Which operators carry a lower bound: 5 electrons in 4 orbitals of H₃C···F···NH₂ with F 1.74 Å from C and 1.69 Å from N

The reacting complex H₃C···F···NH₂, with F 1.74 Å from C and 1.69 Å from N, in a straight line. We keep 5 electrons in 4 atom-centred combinations of ROHF/6-31G orbitals of the doublet, and freeze the other 22. They are 1 = p(F→C), 2 = sp(C→F), 3 = sp(N), 4 = p(N).

Let a_p and b_p remove an up and a down electron from orbital p, and E_pq = a_p†a_q + b_p†b_q. Then H = Σ h_pq E_pq + ½ Σ (pq|rs) (E_pq E_rs − δ_qr E_ps) is defined by these rounded integrals, with h_pq = h_qp and (pq|rs) = (qp|rs) = (rs|pq). Any others are set to zero. That can drop small repulsion integrals. With that and the rounding, this H is only a model of the active space. Energies are in millihartree.
h11 = −2218, h22 = −1290, h33 = −2360, h44 = −2166, h12 = −182, h13 = 69, h14 = −150, h23 = −4, h24 = −14, h34 = 106
(11|11) = 992, (11|22) = 396, (11|33) = 301, (11|44) = 347, (22|22) = 667, (22|33) = 168, (22|44) = 177, (33|33) = 775, (33|44) = 620, (44|44) = 705
(12|12) = 9, (13|13) = 2, (14|14) = 6, (34|34) = 70
(11|12) = −25, (11|13) = 24, (11|14) = −11, (11|23) = −3, (11|34) = −43, (22|12) = 5, (22|13) = 8, (22|14) = 3, (22|23) = −4, (22|24) = 5, (22|34) = −12, (33|12) = −2, (33|13) = −8, (33|14) = −5, (33|23) = −2, (33|24) = 9, (33|34) = −13, (44|12) = −4, (44|13) = −7, (44|14) = −5, (44|23) = −3, (44|24) = 10, (44|34) = −32
(14|34) = −4, (23|34) = 2, (24|34) = −2

E₀ is the lowest energy of this finite-basis H for N↑ = 3 up and N↓ = 2 down electrons. Write u_p = a_p†a_p and d_p = b_p†b_p for the occupations. ⟨H⟩ is linear in the moments, the expectation values of normal-ordered products, which make up the reduced density matrices (RDMs). As H is real, we can take the state to be real, so that a product and its adjoint have the same moment. Minimizing ⟨H⟩ over all values of the moments that meet a chosen set of necessary conditions is a semidefinite program, and gives a lower bound (the variational 2-RDM method, or bootstrap).

The N-representability conditions that we impose are:
- Sum rules: ⟨(N↑ − 3)X⟩ = ⟨(N↓ − 2)X⟩ = 0, where X is 1, a_p†a_q or b_p†b_q.
- Box bounds: a product of occupations has a moment between 0 and 1, and any other moment is within ±0.5.
- ⟨A†A⟩ ≥ 0 for each single operator A that is a product of one or two creators or annihilators.
- The square O†O has ⟨O†O⟩ ≥ 0 for every real combination O of the operators in a chosen basis, so that their moment matrix ⟨A†B⟩ is positive semidefinite. It has a block for each way of changing N↑ and N↓: a†a (with b†b and 1), a†b, b†a, aa, ba, bb, a†a†, a†b†, b†b†, a, b, a† and b†. Complete blocks give the P (pair), Q (hole pair) and G (particle–hole) conditions.

This H is small enough to diagonalize, so we do that first. To make a trial state, we take the main kets of the exact lowest state, and optimize and round their amplitudes. This trial state, which we don't normalize, gives an upper bound. In its kets, pq creates the singlet pair a_p†b_q† + a_q†b_p†, pp creates a_p†b_p†, and a lone p creates a_p†.
ψ = 200|11 33 4⟩ + 155|12 33 4⟩ − 94|11 33 2⟩ − 67|14 33 2⟩ + 66|22 33 4⟩ − 57|33 44 1⟩ − 52|33 44 2⟩ + 33|22 33 1⟩ + 32|11 23 4⟩ − 19|23 44 1⟩ − 17|13 22 4⟩ − 13|11 44 3⟩ − 8|12 44 3⟩ − 7|11 34 2⟩ + 5|22 44 3⟩ + 4|11 22 3⟩ + 4|11 44 2⟩ − 3|22 34 1⟩ − 3|22 44 1⟩
Its energy is U ≈ −6958.186, and its correlation energy, counted from the determinant of its most occupied natural orbitals, is 47. The orbitals hold 1.31, 0.74, 1.97 and 0.98 electrons. By the gap we mean U minus the lower bound, and by a gain or loss a rise or fall of the lower bound. We also use E₀ to judge our progress and decide when to stop.

We start with all 137 operators in the basis. The bound is then −6958.323, and the gap is 0.137. Adding the T1 and T2 conditions as well, ⟨O†O + OO†⟩ ≥ 0 for every cubic O, would leave 0.094. The question is which of our operators the bound needs, if we let the gap grow to a limit of about 8.0. Choices are made before rounding, and ties or very near ties are broken arbitrarily. Gains, losses and computed bounds follow from the rounded gaps, so a very small gain or loss shows as zero. Moments, matrix entries, weights and other diagnostics are each rounded from unrounded values, so they can disagree in the last digits, or show as zero when small. Numbers are computed in floating point unless they are called proved. Proved bounds are rounded outwards, and the windows between them come from the printed numbers, as do percentages. By the minimizer we mean the optimal moments, taken near their analytic centre if they aren't unique.

Leaving aside the smallest blocks:
block | operators | gap without it | gap with no other block
a†a | 33 | 5.66 | 9.29
a†b | 16 | 0.439 | 332
b†a | 16 | 0.137 | 794
aa | 6 | 0.137 | 1025
ba | 16 | 0.137 | 693
bb | 6 | 0.137 | 931
a†a† | 6 | 0.143 | 1131
a†b† | 16 | 1.752 | 335
b†b† | 6 | 0.137 | 931

The dual solution is a certificate: it writes ⟨H⟩ as the bound plus nonnegative terms, such as weighted squares. A term's slack is its value in ψ, so the slacks add up to the gap and show where the bound, or ψ, falls short. In a tight certificate, an operator's square can therefore have a large weight only if the operator nearly annihilates ψ. A certificate's split into squares isn't unique, so squares that we quote in different places can come from different splits.

These are some of the certificate's main squares:
weight | operator | slack
647 | a1†b1† + 0.25 a3†b2† + 0.24 a1†b2† + 0.21 a1†b4† + … | 0.002
208 | d2 + 0.7 d1 − 0.64 u4 + 0.44 u2 + … | 0.04
179 | a3†b1 + 0.5 a1†b2 − 0.35 a1†b1 + 0.28 a2†b1 + … | 0.01
150 | a2†b2† + 0.72 a1†b2† + 0.53 a2†b1† − 0.46 a3†b2† + … | 0.003
141 | a2†b4 − 0.83 a2†b1 + 0.39 a2†b2 − 0.28 a1†b4 + … | 0.0003
126 | a1†b2 + 0.87 a1†b4 + 0.68 a2†b2 + 0.44 a4†b4 + … | 0.002
73 | u2 + 0.81 a1†a2 + 0.59 u4 − 0.98 + … | 0.003
45 | a3†a2 − 0.84 a3†a1 + 0.77 a4†a2 + 0.74 b1†b2 + … | 0.01
31 | u1 + 0.85 a4†a1 − 0.46 a4†a2 − 0.42 + … | 0.002
Since a3†b2† puts an electron into the nearly full sp(N), it nearly annihilates ψ, and its square averages to only 0.013 there.
To see why d1 and u4 go together, note that d1|11 33 4⟩ = u4|11 33 4⟩. So this ket of ψ is annihilated by d1 − u4. Its square averages to 0.31 in ψ, against 0.71 for d1 alone.
Since a3†b1 puts an electron into the nearly full sp(N), it nearly annihilates ψ, and its square averages to only 0.011 there.

We first remove the whole of blocks b†a, aa, ba, bb, a†a†, b†b†, a, b, a† and b†, which leaves a gap of 0.167. We then try removing each operator in turn, and drop a2†a3, a2†a4, u3, a3†a4, b1†b2, b2†b3, d3 and a1†b3†, which add little. That leaves a gap of 0.206. From here we remove one operator at a time. Removing an operator is like adding an infinite ε to its diagonal entry in the moment matrix. As ε grows, the bound falls at the rate Z, the operator's diagonal entry in the certificate's Gram matrix. But Z shrinks as other operators take over, at first over the range r = −Z/(dZ/dε). So Zr is a rough guide to the loss. It is usually too low, and far too low if the others can't take over fully. One extra solve gives Z and r for every operator, from the interior-point solver's Hessian on the central path at a barrier weight of gap/200. The first time, we try every removal by solving again. After that we try the four with the least Zr, five at random, and those that lost least when last tried. We take the one that loses least, and the tables show it with a random sample of the others that we tried.

Next we remove b2†b1, which leaves a gap of 0.216.

With 56 operators left, the gap is 0.216. We try 13 removals, and show 7.
operator | Z | r | Zr | loss
1 | 115 | 0.00012 | 0.014 | 0.040
a3†a2 | 19 | 0.00033 | 0.006 | 0.057
a1†b3 | 6.0 | 0.0056 | 0.034 | 0.088
a3†b3 | 30 | 0.00015 | 0.005 | 0.024
a3†b4† | 127 | 0.000053 | 0.007 | 0.017
a4†b1† | 69 | 0.00030 | 0.021 | 0.126
a4†b2† | 34 | 0.00063 | 0.021 | 0.044
We remove a3†b4†, which puts a pair into sp(N) and p(N).
The new minimizer has this moment matrix. For A = a3†b4†, B = a1†b1†, C = a4†b3† and D = a1†b2†,
⟨A†A⟩ = 1 − ⟨u3⟩ − ⟨d4⟩ + ⟨u3d4⟩ = 0.01249
⟨A†B⟩ = ⟨a1†b1†b4a3⟩ = −0.01444, ⟨B†B⟩ = 1 − ⟨u1⟩ − ⟨d1⟩ + ⟨u1d1⟩ = 0.04940
⟨A†C⟩ = ⟨a3†b4†b3a4⟩ = 0.00133, ⟨B†C⟩ = ⟨a1†b1†b3a4⟩ = −0.00399, ⟨C†C⟩ = 1 − ⟨u4⟩ − ⟨d3⟩ + ⟨u4d3⟩ = 0.00048
⟨A†D⟩ = ⟨a1†b2†b4a3⟩ = −0.00541, ⟨B†D⟩ = −⟨b1†b2⟩ + ⟨u1b1†b2⟩ = −0.10286, ⟨C†D⟩ = ⟨a1†b2†b3a4⟩ = 0.00674, ⟨D†D⟩ = 1 − ⟨u1⟩ − ⟨d2⟩ + ⟨u1d2⟩ = 0.3666
So O = A + 0.86B + 0.8C + 0.24D has ⟨O†O⟩ = −0.00022, against 0.00028 in ψ.

With 55 operators left, the gap is 0.233. We try 17 removals, and show 9.
operator | Z | r | Zr | loss
a1†a2 | 29 | 0.00067 | 0.019 | 0.076
u2 | 106 | 0.00032 | 0.034 | 0.138
a3†a2 | 17 | 0.00039 | 0.007 | 0.066
b4†b2 | 5.2 | 0.0019 | 0.010 | 0.117
d4 | 15 | 0.0013 | 0.020 | 0.043
a1†b1 | 71 | 0.00019 | 0.013 | 0.073
a1†b2† | 163 | 0.00048 | 0.078 | 0.111
a3†b1† | 70 | 0.00031 | 0.022 | 0.058
a4†b3† | 101 | 0.00047 | 0.047 | 0.071
We remove d4, which counts the down electrons in p(N).

Next we remove these, with the gap after each: a4†b2† → 0.319; b1†b4 → 0.359.

With 52 operators left, the gap is 0.359. We try 15 removals, and show 8.
operator | Z | r | Zr | loss
a1†a2 | 54 | 0.0015 | 0.081 | 0.326
a1†a3 | 3.4 | 0.023 | 0.078 | 0.167
a3†a1 | 26 | 0.00044 | 0.011 | 0.082
u4 | 87 | 0.00046 | 0.040 | 0.071
a2†b3 | 4.3 | 0.032 | 0.14 | 0.351
a4†b2 | 253 | 0.0032 | 0.81 | 61.7
a3†b2† | 67 | 0.0015 | 0.10 | 0.130
a3†b3† | 247 | 0.00071 | 0.18 | 0.709
We remove u4, which counts the up electrons in p(N). That makes the constant matter more: its loss rises from 0.158 to 5.85.

Next we remove a4†a3, which leaves a gap of 0.454.

With 50 operators left, the gap is 0.454. We try 10 removals, and show 8.
operator | Z | r | Zr | loss
a3†a1 | 38 | 0.00070 | 0.027 | 0.097
a3†a2 | 34 | 0.00094 | 0.032 | 0.361
b4†b3 | 0.78 | 0.31 | 0.24 | 0.618
a1†b1† | 710 | 0.0056 | 4.0 | 8.26
a1†b2† | 55 | 0.0016 | 0.088 | 0.296
a2†b2† | 96 | 0.0018 | 0.17 | 0.604
a2†b3† | 40 | 0.0032 | 0.13 | 0.785
a3†b1† | 75 | 0.00037 | 0.028 | 0.083
We remove a3†b1†, which puts a pair into p(F→C) and sp(N).
The new minimizer has ⟨a1†a3⟩ = −0.0754 (−0.0744 in ψ; coefficient 138 in ⟨H⟩, counting every term with this moment). For A = a1†b1†, B = a3†b1†, C = a1†b2† and D = a1†b4†,
⟨A†A⟩ = 1 − ⟨u1⟩ − ⟨d1⟩ + ⟨u1d1⟩ = 0.04928
⟨A†B⟩ = −⟨a1†a3⟩ + ⟨d1a1†a3⟩ = 0.01460, ⟨B†B⟩ = 1 − ⟨u3⟩ − ⟨d1⟩ + ⟨u3d1⟩ = 0.00453
⟨A†C⟩ = −⟨b1†b2⟩ + ⟨u1b1†b2⟩ = −0.1024, ⟨B†C⟩ = ⟨a1†b2†b1a3⟩ = −0.0236, ⟨C†C⟩ = 1 − ⟨u1⟩ − ⟨d2⟩ + ⟨u1d2⟩ = 0.3650
⟨A†D⟩ = −⟨b1†b4⟩ + ⟨u1b1†b4⟩ = −0.0811, ⟨B†D⟩ = ⟨a1†b4†b1a3⟩ = −0.0303, ⟨C†D⟩ = −⟨b2†b4⟩ + ⟨u1b2†b4⟩ = −0.0248, ⟨D†D⟩ = 1 − ⟨u1⟩ − ⟨d4⟩ + ⟨u1d4⟩ = 0.379
So O = A − 0.8B + 0.24C + 0.17D has ⟨O†O⟩ = −0.00065, against 0.000052 in ψ.

Next we remove these, with the gap after each: a3†b2† → 0.626; a3†a1 → 0.840; a4†b3† → 1.128; a4†b1† → 1.440.

With 45 operators left, the gap is 1.440. We try 10 removals, and show 6.
operator | Z | r | Zr | loss
b2†b4 | 23 | 0.025 | 0.58 | 0.877
b3†b2 | 58 | 0.019 | 1.1 | 1.60
b4†b3 | 1.2 | 0.39 | 0.47 | 0.877
a3†b1 | 348 | 0.017 | 5.9 | 135.1
a1†b2† | 61 | 0.0047 | 0.29 | 0.488
a2†b3† | 27 | 0.0088 | 0.24 | 1.147
We remove a1†b2†, which puts a pair into p(F→C) and sp(C→F). That makes a1†b1 matter more: its loss rises from 8.02 to 73.4.
The new minimizer has ⟨u1b1†b2⟩ = 0.239 (0.243 in ψ; coefficient −50 in ⟨H⟩) and ⟨b1†b4⟩ = 0.219 (0.214 in ψ; coefficient −300 in ⟨H⟩). For A = a1†b1†, B = a1†b2† and C = a1†b4†,
⟨A†A⟩ = 1 − ⟨u1⟩ − ⟨d1⟩ + ⟨u1d1⟩ = 0.0482
⟨A†B⟩ = −⟨b1†b2⟩ + ⟨u1b1†b2⟩ = −0.1037, ⟨B†B⟩ = 1 − ⟨u1⟩ − ⟨d2⟩ + ⟨u1d2⟩ = 0.362
⟨A†C⟩ = −⟨b1†b4⟩ + ⟨u1b1†b4⟩ = −0.0803, ⟨B†C⟩ = −⟨b2†b4⟩ + ⟨u1b2†b4⟩ = −0.024, ⟨C†C⟩ = 1 − ⟨u1⟩ − ⟨d4⟩ + ⟨u1d4⟩ = 0.378
So O = A + 0.3B + 0.23C has ⟨O†O⟩ = −0.0017, against 0.00010 in ψ.

With 44 operators left, the gap is 1.928. We try 20 removals, and show 6.
operator | Z | r | Zr | loss
a2†a1 | 6.8 | 0.033 | 0.22 | 0.461
b3†b1 | 44 | 0.015 | 0.66 | 13.17
a1†b4† | 55 | 0.024 | 1.3 | 1.47
a2†b1† | 182 | 0.028 | 5.1 | 7.84
a2†b2† | 124 | 0.080 | 10 | 33.5
a3†b3† | 234 | 0.0049 | 1.1 | 1.34
We remove a2†a1, which moves an electron from p(F→C) to sp(C→F).

With 43 operators left, the gap is 2.389. We try 11 removals, and show 8.
operator | Z | r | Zr | loss
a4†a2 | 34 | 0.018 | 0.61 | 24.66
d2 | 283 | 0.078 | 22 | 31.3
b2†b4 | 22 | 0.028 | 0.62 | 1.00
b4†b1 | 7.8 | 0.048 | 0.37 | 2.90
b4†b3 | 1.1 | 0.38 | 0.42 | 0.75
a2†b3 | 3.1 | 0.044 | 0.14 | 0.72
a4†b4 | 202 | 0.031 | 6.3 | 122.9
a2†b3† | 15 | 0.010 | 0.15 | 1.15
We remove a2†b3, which moves an electron from sp(N) to sp(C→F) and flips its spin.
The new minimizer has ⟨b1†b3⟩ = −0.073 (−0.055 in ψ; coefficient 138 in ⟨H⟩) and ⟨a1†b3†b1a2⟩ = −0.004 (−0.022 in ψ; coefficient 0 in ⟨H⟩). For A = a2†b1, B = a1†b1, C = a1†b3 and D = a2†b3,
⟨A†A⟩ = ⟨d1⟩ − ⟨u2d1⟩ = 0.282
⟨A†B⟩ = −⟨d1a1†a2⟩ = −0.313, ⟨B†B⟩ = ⟨d1⟩ − ⟨u1d1⟩ = 0.349
⟨A†C⟩ = −⟨a1†b1†b3a2⟩ = 0.024, ⟨B†C⟩ = ⟨b1†b3⟩ − ⟨u1b1†b3⟩ = −0.023, ⟨C†C⟩ = ⟨d3⟩ − ⟨u1d3⟩ = 0.392
⟨A†D⟩ = ⟨b1†b3⟩ − ⟨u2b1†b3⟩ = −0.050, ⟨B†D⟩ = −⟨a1†b3†b1a2⟩ = 0.004, ⟨C†D⟩ = −⟨d3a1†a2⟩ = −0.396, ⟨D†D⟩ = ⟨d3⟩ − ⟨u2d3⟩ = 0.450
So O = A + 0.9B + 0.6C + 0.6D has ⟨O†O⟩ = −0.032, against 0.011 in ψ.

With 42 operators left, the gap is 3.11. We try 14 removals, and show 7.
operator | Z | r | Zr | loss
1 | 816 | 0.012 | 10 | 36.7
u1 | 144 | 0.016 | 2.3 | 6.17
a1†a2 | 70 | 0.019 | 1.3 | 1.31
a1†a3 | 2.1 | 0.24 | 0.50 | 0.82
b4†b2 | 18 | 0.036 | 0.65 | 1.38
b4†b3 | 0.93 | 0.39 | 0.36 | 2.68
a2†b4† | 29 | 0.054 | 1.6 | 2.98
We remove a1†a3, which moves an electron from sp(N) to p(F→C). That makes a1†b1 matter more: its loss rises from 78.6 to 124.6.

With 41 operators left, the gap is 3.93. We try 12 removals, and show 8.
operator | Z | r | Zr | loss
1 | 685 | 0.015 | 10 | 36.2
a4†a1 | 31 | 0.011 | 0.34 | 2.43
a4†a2 | 23 | 0.023 | 0.53 | 32.0
b4†b3 | 1.2 | 0.41 | 0.49 | 2.83
a4†b1 | 225 | 0.035 | 7.9 | 129.5
a2†b1† | 210 | 0.044 | 9.2 | 12.50
a2†b3† | 9.2 | 0.021 | 0.19 | 1.13
a3†b3† | 201 | 0.0049 | 1.0 | 1.34
We remove a2†b3†, which puts a pair into sp(C→F) and sp(N).
The new minimizer has ⟨b1†b3⟩ = −0.087 (−0.055 in ψ; coefficient 138 in ⟨H⟩) and ⟨b2†b3⟩ = 0.053 (0.082 in ψ; coefficient −8 in ⟨H⟩). For A = a2†b3†, B = a2†b1† and C = a2†b2†,
⟨A†A⟩ = 1 − ⟨u2⟩ − ⟨d3⟩ + ⟨u2d3⟩ = 0.025
⟨A†B⟩ = −⟨b1†b3⟩ + ⟨u2b1†b3⟩ = 0.067, ⟨B†B⟩ = 1 − ⟨u2⟩ − ⟨d1⟩ + ⟨u2d1⟩ = 0.191
⟨A†C⟩ = −⟨b2†b3⟩ + ⟨u2b2†b3⟩ = −0.026, ⟨B†C⟩ = −⟨b1†b2⟩ + ⟨u2b1†b2⟩ = −0.211, ⟨C†C⟩ = 1 − ⟨u2⟩ − ⟨d2⟩ + ⟨u2d2⟩ = 0.29
So O = A − 0.8B − 0.5C has ⟨O†O⟩ = −0.030, against 0.021 in ψ.

With 40 operators left, the gap is 5.06. We try 11 removals, and show 8.
operator | Z | r | Zr | loss
a1†a4 | 5.2 | 0.11 | 0.57 | 1.20
a4†a1 | 29 | 0.020 | 0.58 | 2.22
b2†b4 | 8.4 | 0.043 | 0.36 | 0.69
b4†b1 | 12 | 0.10 | 1.2 | 5.20
b4†b2 | 16 | 0.041 | 0.66 | 1.56
a1†b4 | 123 | 0.025 | 3.1 | 28.3
a2†b1 | 220 | 0.058 | 13 | 17.10
a3†b2 | 663 | 0.025 | 17 | 124.0
We remove b2†b4, which moves an electron from p(N) to sp(C→F).
The new minimizer has ⟨b1†b2†b4b3⟩ = 0.005 (−0.021 in ψ; coefficient 0 in ⟨H⟩), ⟨d2b1†b3⟩ = −0.068 (−0.044 in ψ; coefficient 16 in ⟨H⟩), ⟨d1⟩ = 0.700 (0.714 in ψ), ⟨d2⟩ = 0.222, ⟨d4⟩ = 0.105, ⟨d1d3⟩ = 0.673, ⟨d2d4⟩ = 0.000 and ⟨b2†b4⟩ = 0.108. For O = b3†b1 + 0.5 d2 − 0.5 b2†b4,
⟨O†O⟩ = [⟨d1⟩ − ⟨d1d3⟩] + 0.25⟨d2⟩ + 0.25[⟨d4⟩ − ⟨d2d4⟩] + ⟨d2b1†b3⟩ − ⟨b1†b2†b4b3⟩ − 0.5⟨b2†b4⟩ = 0.0270 + 0.0555 + 0.0263 − 0.0680 − 0.0050 − 0.0540 = −0.0182, against 0.0091 in ψ.

With 39 operators left, the gap is 5.75. We try 11 removals, and show 7.
operator | Z | r | Zr | loss
a1†a4 | 5.0 | 0.12 | 0.60 | 1.25
a4†a1 | 31 | 0.020 | 0.62 | 2.05
b3†b1 | 83 | 0.049 | 4.1 | 42.5
b3†b2 | 54 | 0.022 | 1.2 | 17.91
b4†b2 | 16 | 0.048 | 0.77 | 1.84
a4†b3 | 24 | 0.025 | 0.60 | 6.52
a1†b4† | 74 | 0.040 | 3.0 | 3.19
We remove a1†a4, which moves an electron from p(N) to p(F→C).

Every removal that we try now would take the gap past our limit, so we stop. A check of all the removals shows that the cheapest, of a4†a1, would raise it to 8.50. We end with these 38 operators, for which the bound is −6965.19 and the gap is 7.00:
Block a†a: 1, u1, a1†a2, u2, a3†a2, a4†a1, a4†a2, d1, b1†b3, d2, b3†b1, b3†b2, b3†b4, b4†b1, b4†b2, b4†b3
Block a†b: all but a2†b3
Block a†b†: a1†b1†, a1†b4†, a2†b1†, a2†b2†, a2†b4†, a3†b3†, a4†b4†

Losses don't add. Two operators that can stand in for each other lose more together than the sum, and two that need each other lose less. We try a random 40 of the 516 pairs that share an orbital or a block. These are the three that lose most relative to the sum, the two that lose least, and three more at random:
A | B | without A | without B | without both
1 | b3†b1 | 49.7 | 42.1 | 63.4
u1 | a1†b4 | 10.68 | 28.3 | 71.8
a4†a1 | a4†b4 | 1.50 | 145.1 | 212.9
a4†a2 | d2 | 36.0 | 38.0 | 71.5
d2 | a2†b4 | 38.0 | 17.05 | 91.7
b3†b1 | a4†b1 | 42.1 | 152.6 | 258.6
a1†b2 | a3†b1 | 120.7 | 193.4 | 226.3
a2†b2† | a2†b4† | 46.0 | 1.86 | 46.1

The sum-of-squares certificate for the conditions that we chose, rounded to rational numbers and verified in exact arithmetic, proves E₀ ≥ −6965.19. These are some of its main squares:
weight | operator | slack
732 | a1†b1† + 0.2 a2†b1† − 0.18 a2†b2† + 0.16 a1†b4† + … | 0.1
248 | a4†b4† + 0.48 a1†b4† + 0.32 a3†b3† + 0.1 a2†b1† + … | 0.2
235 | a1†b2 − 0.78 a1†b1 − 0.59 a2†b1 − 0.09 a2†b4 + … | 0.3
228 | d2 + 0.86 d1 + 0.46 u2 − 1.41 + … | 3.0
226 | a2†b1† + 0.79 a2†b2† + 0.24 a2†b4† − 0.06 a1†b4† + … | 0.3
190 | a4†b4 − 0.68 a4†b1 + 0.57 a1†b4 − 0.37 a3†b3 + … | 0.3
Note that a1†b1†|22 33 4⟩ = −a2†b1†|12 33 4⟩. These kets have amplitudes 66 and 155 in ψ, so they cancel in a1†b1† + 0.43 a2†b1†. Its square averages to 0.0053 in ψ, against 0.050 for a1†b1† alone.

With the trial state, we have proved −6965.19 ≤ E₀ ≤ −6958.18, a window of 7.01, or 15% of ψ's correlation energy. Our earlier diagonalization gave E₀ ≈ −6958.28, so the lower bound is off by 6.91 and the upper by 0.10.